Overlapping pair projectors on a graph of eight sites and eight bonds

Each site has d states, and Pᵢⱼ projects two sites on the pair state (i,j) = Σₖ|kk⟩/√d. Enclose the lowest eigenvalue E₀ of
  (a) H = −2P₁₂ − P₂₃ − 4P₂₄ − P₃₅ − 2P₄₆ − P₅₇ − 2P₆₇ − 2P₆₈, with d = 5
  (b) H = −P₁₂ − P₂₃ − 2P₂₄ − 2P₃₅ − 2P₄₆ − 2P₅₇ − P₆₇ − P₆₈, with d = 4
  (c) H = −P₁₂ − 4P₂₃ − 4P₂₄ − 2P₃₅ − 4P₄₆ − 2P₅₇ − 4P₆₇ − P₆₈, with d = 5
  (d) H = −4P₁₂ − 4P₂₃ − 4P₂₄ − 4P₃₅ − P₄₆ − P₅₇ − 4P₆₇ − 4P₆₈, with d = 4

Bounds, including intermediate ones, are rounded outwards (lower ones down, upper ones up). Percentages come from the rounded numbers as printed.

(a) Giving each term its own lowest eigenvalue, E₀ ≥ −15. Two projectors that share a site obey PP′P = P/d², so their ranges overlap by 1/d. Divide each bond's coupling into weights w for its two ends. Around one site, Σ wP is then at most the top eigenvalue of the Gram matrix with diagonal w and other entries √(ww′)/d. That matrix is diagonal plus rank one, so a number λ, no less than any w, is at least that eigenvalue if Σ w/(dλ − (d − 1)w) ≤ 1. Split −H into the left sides of
  2P₁₂ + P₂₃ + 3P₂₄ ≤ 3.29, as 2/8.45 + 1/12.45 + 3/4.45 ≤ 0.9912
  P₂₄ + (1/2)P₄₆ ≤ 1.04, as 1/1.2 + 0.5/3.2 ≤ 0.9896
  P₃₅ + P₅₇ ≤ 1.2, as 1/2 + 1/2 = 1
  (3/2)P₄₆ + 2P₆₇ + 2P₆₈ ≤ 2.62, as 1.5/7.1 + 2/5.1 + 2/5.1 ≤ 0.9956
So E₀ ≥ −8.15.

For an upper bound, take a + b + c with a = (1,3)(2,4)(5,7)(6,8), b = (1,7)(2,4)(3,5)(6,8), c = (1,8)(2,4)(3,5)(6,7). Two such products, drawn together, form loops, and overlap by d^(loops − pairs). Pᵢⱼ multiplies that by 1 if i and j are an odd number of steps apart on a loop, by 1/d if an even number, and by 1/d² if on different loops. So
  ⟨a|H|a⟩ = −(7 + 8/25) = −183/25
  ⟨a|b⟩ = 1/5, ⟨a|H|b⟩ = −(1/5)(8 + 7/25) = −207/125
  ⟨a|c⟩ = 1/25, ⟨a|H|c⟩ = −(1/25)(10 + 5/25) = −51/125
  ⟨b|H|b⟩ = −(7 + 8/25) = −183/25
  ⟨b|c⟩ = 1/5, ⟨b|H|c⟩ = −(1/5)(9 + 6/25) = −231/125
  ⟨c|H|c⟩ = −(7 + 8/25) = −183/25
and ⟨H⟩ = [−183/25 + 2·(−207/125) + 2·(−51/125) − 183/25 + 2·(−231/125) − 183/25]/[1 + 2·(1/5) + 2·(1/25) + 1 + 2·(1/5) + 1] = −3723/485 ≤ −7.6762.

Hence −8.15 ≤ E₀ ≤ −7.6762, a gap of 6.7% of the trial energy's depth below the spectrum's mean (at −3/5).

(b) Term by term, E₀ ≥ −12. Split −H into the left sides of
  P₁₂ + P₂₃ + P₂₄ ≤ 1.5, as 1/3 + 1/3 + 1/3 = 1
  P₂₄ + P₄₆ ≤ 1.25, as 1/2 + 1/2 = 1
  2P₃₅ + 2P₅₇ ≤ 2.5, as 2/4 + 2/4 = 1
  P₄₆ + P₆₇ + P₆₈ ≤ 1.5, as 1/3 + 1/3 + 1/3 = 1
So E₀ ≥ −27/4 = −6.75.

For an upper bound, take 2a + 2b + c with a = (1,2)(3,5)(4,6)(7,8), b = (1,2)(3,8)(4,6)(5,7), c = (1,6)(2,4)(3,5)(7,8). So
  ⟨a|H|a⟩ = −(5 + 7/16) = −87/16
  ⟨a|b⟩ = 1/4, ⟨a|H|b⟩ = −(1/4)(7 + 5/16) = −117/64
  ⟨a|c⟩ = 1/4, ⟨a|H|c⟩ = −(1/4)(7 + 5/16) = −117/64
  ⟨b|H|b⟩ = −(5 + 7/16) = −87/16
  ⟨b|c⟩ = 1/16, ⟨b|H|c⟩ = −(1/16)(9 + 3/16) = −147/256
  ⟨c|H|c⟩ = −(4 + 8/16) = −9/2
and ⟨H⟩ = [4·(−87/16) + 8·(−117/64) + 4·(−117/64) + 4·(−87/16) + 4·(−147/256) − 9/2]/[4 + 8·(1/4) + 4·(1/4) + 4 + 4·(1/16) + 1] = −4623/784 ≤ −5.8966.

Hence −6.75 ≤ E₀ ≤ −5.8966, a gap of 17% of the trial energy's depth below the spectrum's mean (at −3/4).

(c) Term by term, E₀ ≥ −22. Split −H into the left sides of
  P₁₂ + 4P₂₃ + 4P₂₄ ≤ 4.89, as 1/20.45 + 4/8.45 + 4/8.45 ≤ 0.9957
  2P₃₅ + 2P₅₇ ≤ 2.4, as 2/4 + 2/4 = 1
  4P₄₆ + 4P₆₇ + P₆₈ ≤ 4.89, as 4/8.45 + 4/8.45 + 1/20.45 ≤ 0.9957
So E₀ ≥ −12.18.

For an upper bound, take 2a + 2b + c with a = (1,8)(2,3)(4,6)(5,7), b = (1,8)(2,4)(3,5)(6,7), c = (1,8)(2,3)(4,5)(6,7). So
  ⟨a|H|a⟩ = −(10 + 12/25) = −262/25
  ⟨a|b⟩ = 1/25, ⟨a|H|b⟩ = −(1/25)(20 + 2/25) = −502/625
  ⟨a|c⟩ = 1/5, ⟨a|H|c⟩ = −(1/5)(14 + 8/25) = −358/125
  ⟨b|H|b⟩ = −(10 + 12/25) = −262/25
  ⟨b|c⟩ = 1/5, ⟨b|H|c⟩ = −(1/5)(14 + 8/25) = −358/125
  ⟨c|H|c⟩ = −(8 + 14/25) = −214/25
and ⟨H⟩ = [4·(−262/25) + 8·(−502/625) + 4·(−358/125) + 4·(−262/25) + 4·(−358/125) − 214/25]/[4 + 8·(1/25) + 4·(1/5) + 4 + 4·(1/5) + 1] ≤ −11.1481.

Hence −12.18 ≤ E₀ ≤ −11.1481, a gap of 10% of the trial energy's depth below the spectrum's mean (at −22/25).

(d) Term by term, E₀ ≥ −26. Split −H into the left sides of
  4P₁₂ + (5/2)P₂₃ + 4P₂₄ ≤ 5.43, as 4/9.72 + 2.5/14.22 + 4/9.72 ≤ 0.9989
  (3/2)P₂₃ + (5/2)P₃₅ ≤ 2.7, as 1.5/6.3 + 2.5/3.3 ≤ 0.9957
  (3/2)P₃₅ + P₅₇ ≤ 1.65, as 1.5/2.1 + 1/3.6 ≤ 0.9921
  P₄₆ + 4P₆₇ + 4P₆₈ ≤ 5.13, as 1/17.52 + 4/8.52 + 4/8.52 ≤ 0.9961
So E₀ ≥ −14.91.

For an upper bound, take a + b + c with a = (1,2)(3,5)(4,7)(6,8), b = (1,2)(3,5)(4,8)(6,7), c = (1,7)(2,4)(3,5)(6,8). So
  ⟨a|H|a⟩ = −(12 + 14/16) = −103/8
  ⟨a|b⟩ = 1/4, ⟨a|H|b⟩ = −(1/4)(16 + 1/4 + 9/16) = −269/64
  ⟨a|c⟩ = 1/4, ⟨a|H|c⟩ = −(1/4)(16 + 10/16) = −133/32
  ⟨b|H|b⟩ = −(12 + 14/16) = −103/8
  ⟨b|c⟩ = 1/16, ⟨b|H|c⟩ = −(1/16)(20 + 1/4 + 5/16) = −329/256
  ⟨c|H|c⟩ = −(12 + 14/16) = −103/8
and ⟨H⟩ = [−103/8 + 2·(−269/64) + 2·(−133/32) − 103/8 + 2·(−329/256) − 103/8]/[1 + 2·(1/4) + 2·(1/4) + 1 + 2·(1/16) + 1] = −2471/176 ≤ −14.0397.

Hence −14.91 ≤ E₀ ≤ −14.0397, a gap of 7.0% of the trial energy's depth below the spectrum's mean (at −13/8).